The cost of spin 29/2 in La²²⁺

In atomic units and in the continuum, 35 electrons around a fixed charge 57 have H = Σ (pᵢ²/2 − 57/rᵢ) + Σ 1/rᵢⱼ, with 595 pairs. E is the lowest energy, and E′ the lowest with 32 spins up and 3 down (total spin at least 29/2). Bound Δ = E′ − E.

Final and intermediate bounds are rounded outwards (lower ones down, upper ones up), with their coefficients rounded in the safe direction. Percentages come from the printed numbers.

1. Bare shells. Each spin has n² places at −3249/(2n²). Freely filled, the shells hold 2, 8, 18, 7. At spin 29/2 they hold 1, 4, 9, 16, 2 up and 1, 2 down. Without repulsion,
E ≥ −(3249/2)·(2 + 8/4 + 18/9 + 7/16) = −334647/32 ≥ −10458,
E′ ≥ −(3249/2)·(2 + 6/4 + 9/9 + 16/16 + 2/25) ≥ −9065.

2. Screened shells. Let v = δ/(e^(δr) − 1). Lowering the centrifugal 1/r² to v² + δv makes −57v solvable (Eckart), with levels −(57/n − nδ/2)²/2 for all ℓ < n. Once n²δ ≥ 114 a level counts as 0, which is higher. The two fillings give at least
S = −(57 − δ/2)² − 4(57/2 − δ)² − 9(19 − 3δ/2)² = −9747 + 798δ − 49δ²/2, if δ ≥ 57/8, which unbinds n = 4 and leaves 7 of the 35 at zero energy;
S′ = −(57 − δ/2)² − 3(57/2 − δ)² − (9/2)(19 − 3δ/2)² − 8(57/4 − 2δ)² = −35739/4 + 1881δ/2 − 363δ²/8, if δ ≥ 4.56, which unbinds n = 5 and leaves 2 of the 35 at zero energy.
A cloud with potential Q(1/r − v) turns p²/2 − 57/r into Q/57 of the screened operator plus 1 − Q/57 of the bare one, and each is filled separately.

3. Onsager's inequality. The kernel (1 − e^(−μr))/r < 1/r is positive definite, and completing its square about a potential u(r)/r with u(0) = 0 gives Σ 1/rᵢⱼ ≥ Σ u(rᵢ)/rᵢ − ½∫(u′² + u″²/μ²)dr − 35μ/2. For u = Q(1 − rv) the integral term is Q²(δ + δ³/(5μ²))(15 − π²)/36, and (15 − π²)/36 < 1/7. Here and below, the rows show each energy's best Q from a scan of integers, and one other.
Q = 35, μ = 1.6δ: E ≥ (35/57)S − (22/57)·10458 − (1225/7 + 1225/(35·1.6²) + 35·1.6/2)δ ≥ −10022 + 273.3δ − 15.05δ², at least −8782 for δ = 9.1.
Q = 39, μ = 1.7δ: E ≥ (13/19)S − (6/19)·10458 − (1521/7 + 1521/(35·1.7²) + 35·1.7/2)δ ≥ −9972 + 283.9δ − 16.77δ², at least −8771 for δ = 8.5.
Q = 35, μ = 1.6δ: E′ ≥ (35/57)S′ − (22/57)·9065 − (1225/7 + 1225/(35·1.6²) + 35·1.6/2)δ ≥ −8986 + 360.8δ − 27.87δ², at least −7819 for δ = 6.5.
Q = 39, μ = 1.7δ: E′ ≥ (13/19)S′ − (6/19)·9065 − (1521/7 + 1521/(35·1.7²) + 35·1.7/2)δ ≥ −8976 + 381.4δ − 31.05δ², at least −7805 for δ = 6.1.

4. Trial states. For this bound, take the fillings 1s² 2p⁶ 2s² 3d¹⁰ 3s² 3p⁶ 4f⁷ and 1s² 2p⁵ 2s¹ 3d⁵ 3s¹ 3p³ 4f⁷ 4s¹ 4p³ 4d⁵ 5g², which needn't be the atom's own. Average over determinants and drop exchange. By Newton's theorem each pair repels by at most ⟨1/r⟩ of its later member, so each subshell sees a point charge Z* and can be hydrogenic. Within a nodeless one there is a further factor 1 − C(4n, 2n)/16ⁿ, at most 5/8 for 1s, 0.73 for 2p, 0.78 for 3d, 0.81 for 4f and 0.83 for 5g. Some combination of hydrogenic 3d and 4d is orthogonal to the 3d already chosen, and serves as 4d with energy at most −Z*²/32; likewise for 2s, 3s, 3p, 4s and 4p.
1s²: Z* = 57 − 5/16 = 56.6875, energy −2·56.6875²/2 ≤ −3213
2p⁶: Z* = 57 − 2 − 2.5·0.73 = 53.175, energy −6·53.175²/8 ≤ −2120
2s²: Z* = 57 − 8 − 0.5 = 48.5, energy −2·48.5²/8 ≤ −588
3d¹⁰: Z* = 57 − 10 − 4.5·0.78 = 43.49, energy −10·43.49²/18 ≤ −1050
3s²: Z* = 57 − 20 − 0.5 = 36.5, energy −2·36.5²/18 ≤ −148
3p⁶: Z* = 57 − 22 − 2.5 = 32.5, energy −6·32.5²/18 ≤ −352
4f⁷: Z* = 57 − 28 − 3·0.81 = 26.57, energy −7·26.57²/32 ≤ −154
The sum gives E ≤ −7625.
1s²: Z* = 57 − 5/16 = 56.6875, energy −2·56.6875²/2 ≤ −3213
2p⁵ (3↑, 2↓): Z* = 57 − 2 − 2·0.73 = 53.54, energy −5·53.54²/8 ≤ −1791
2s¹ (1↑, 0↓): Z* = 57 − 7 = 50, energy −50²/8 ≤ −312
3d⁵ (5↑, 0↓): Z* = 57 − 8 − 2·0.78 = 47.44, energy −5·47.44²/18 ≤ −625
3s¹ (1↑, 0↓): Z* = 57 − 13 = 44, energy −44²/18 ≤ −107
3p³ (3↑, 0↓): Z* = 57 − 14 − 1 = 42, energy −3·42²/18 = −294
4f⁷ (7↑, 0↓): Z* = 57 − 17 − 3·0.81 = 37.57, energy −7·37.57²/32 ≤ −308
4s¹ (1↑, 0↓): Z* = 57 − 24 = 33, energy −33²/32 ≤ −34
4p³ (3↑, 0↓): Z* = 57 − 25 − 1 = 31, energy −3·31²/32 ≤ −90
4d⁵ (5↑, 0↓): Z* = 57 − 28 − 2 = 27, energy −5·27²/32 ≤ −113
5g² (2↑, 0↓): Z* = 57 − 33 − 0.5·0.83 = 23.585, energy −2·23.585²/50 ≤ −22
The sum gives E′ ≤ −6909.

Result: Δ ≥ 7625 − 7805 = −180 and Δ ≤ 8771 − 6909 = 1862. The first says less than the trivial Δ ≥ 0, so these bounds don't exclude spin 29/2 from the ground state. The interval from 0 to 1862 is 134% as wide as the bare value of Δ, which step 1 puts at 10458 − 9065 = 1393. A numerical mean field gives −8012 and −7188, so Δ ≈ 824 (uncertified).

Second case. The cost of spin 29/2 in Nh⁷⁸⁺. 35 electrons around a fixed charge 113 have H = Σ (pᵢ²/2 − 113/rᵢ) + Σ 1/rᵢⱼ, with 595 pairs.

1. Bare shells. Each spin has n² places at −12769/(2n²). Freely filled, the shells hold 2, 8, 18, 7. At spin 29/2 they hold 1, 4, 9, 16, 2 up and 1, 2 down. Without repulsion,
E ≥ −(12769/2)·(2 + 8/4 + 18/9 + 7/16) ≥ −41110,
E′ ≥ −(12769/2)·(2 + 6/4 + 9/9 + 16/16 + 2/25) ≥ −35630.

2. Screened shells. The two fillings give at least
S = −(113 − δ/2)² − 4(113/2 − δ)² − 9(113/3 − 3δ/2)² = −38307 + 1582δ − 49δ²/2, if δ ≥ 113/8, which unbinds n = 4 and leaves 7 of the 35 at zero energy;
S′ = −(113 − δ/2)² − 3(113/2 − δ)² − (9/2)(113/3 − 3δ/2)² − 8(113/4 − 2δ)² = −140459/4 + 3729δ/2 − 363δ²/8, if δ ≥ 9.04, which unbinds n = 5 and leaves 2 of the 35 at zero energy.

3. Onsager's inequality. The kernel (1 − e^(−μr))/r < 1/r is positive definite, and completing its square about a potential u(r)/r with u(0) = 0 gives Σ 1/rᵢⱼ ≥ Σ u(rᵢ)/rᵢ − ½∫(u′² + u″²/μ²)dr − 35μ/2.
Q = 35, μ = 1.6δ: E ≥ (35/113)S − (78/113)·41110 − (1225/7 + 1225/(35·1.6²) + 35·1.6/2)δ ≥ −40250 + 273.3δ − 7.589δ², at least −37790 for δ = 18.
Q = 38, μ = 1.7δ: E ≥ (38/113)S − (75/113)·41110 − (1444/7 + 1444/(35·1.7²) + 35·1.7/2)δ ≥ −40170 + 281.6δ − 8.239δ², at least −37770 for δ = 17.
Q = 35, μ = 1.6δ: E′ ≥ (35/113)S′ − (78/113)·35630 − (1225/7 + 1225/(35·1.6²) + 35·1.6/2)δ ≥ −35480 + 360.8δ − 14.06δ², at least −33170 for δ = 13.
Q = 40, μ = 1.7δ: E′ ≥ (40/113)S′ − (73/113)·35630 − (1600/7 + 1600/(35·1.7²) + 35·1.7/2)δ ≥ −35450 + 385.8δ − 16.07δ², at least −33140 for δ = 12.

4. Trial states.
1s²: Z* = 113 − 5/16 = 112.6875, energy −2·112.6875²/2 ≤ −12698
2p⁶: Z* = 113 − 2 − 2.5·0.73 = 109.175, energy −6·109.175²/8 ≤ −8939
2s²: Z* = 113 − 8 − 0.5 = 104.5, energy −2·104.5²/8 ≤ −2730
3d¹⁰: Z* = 113 − 10 − 4.5·0.78 = 99.49, energy −10·99.49²/18 ≤ −5499
3s²: Z* = 113 − 20 − 0.5 = 92.5, energy −2·92.5²/18 ≤ −950
3p⁶: Z* = 113 − 22 − 2.5 = 88.5, energy −6·88.5²/18 ≤ −2610
4f⁷: Z* = 113 − 28 − 3·0.81 = 82.57, energy −7·82.57²/32 ≤ −1491
The sum is −34917, and rounding up, E ≤ −34910.
1s²: Z* = 113 − 5/16 = 112.6875, energy −2·112.6875²/2 ≤ −12698
2p⁵ (3↑, 2↓): Z* = 113 − 2 − 2·0.73 = 109.54, energy −5·109.54²/8 ≤ −7499
2s¹ (1↑, 0↓): Z* = 113 − 7 = 106, energy −106²/8 ≤ −1404
3d⁵ (5↑, 0↓): Z* = 113 − 8 − 2·0.78 = 103.44, energy −5·103.44²/18 ≤ −2972
3s¹ (1↑, 0↓): Z* = 113 − 13 = 100, energy −100²/18 ≤ −555
3p³ (3↑, 0↓): Z* = 113 − 14 − 1 = 98, energy −3·98²/18 ≤ −1600
4f⁷ (7↑, 0↓): Z* = 113 − 17 − 3·0.81 = 93.57, energy −7·93.57²/32 ≤ −1915
4s¹ (1↑, 0↓): Z* = 113 − 24 = 89, energy −89²/32 ≤ −247
4p³ (3↑, 0↓): Z* = 113 − 25 − 1 = 87, energy −3·87²/32 ≤ −709
4d⁵ (5↑, 0↓): Z* = 113 − 28 − 2 = 83, energy −5·83²/32 ≤ −1076
5g² (2↑, 0↓): Z* = 113 − 33 − 0.5·0.83 = 79.585, energy −2·79.585²/50 ≤ −253
The sum is −30928, and rounding up, E′ ≤ −30920.

Result: Δ ≥ 34910 − 33140 = 1770 and Δ ≤ 37770 − 30920 = 6850. So the ground state of Nh⁷⁸⁺ has spin at most 27/2. The bare shells alone give Δ ≥ −720, so the proof needs the screening. The interval from 1770 to 6850 is 92.7% as wide as the bare value of Δ, which step 1 puts at 41110 − 35630 = 5480. A numerical mean field gives −35935 and −31653, so Δ ≈ 4282 (uncertified).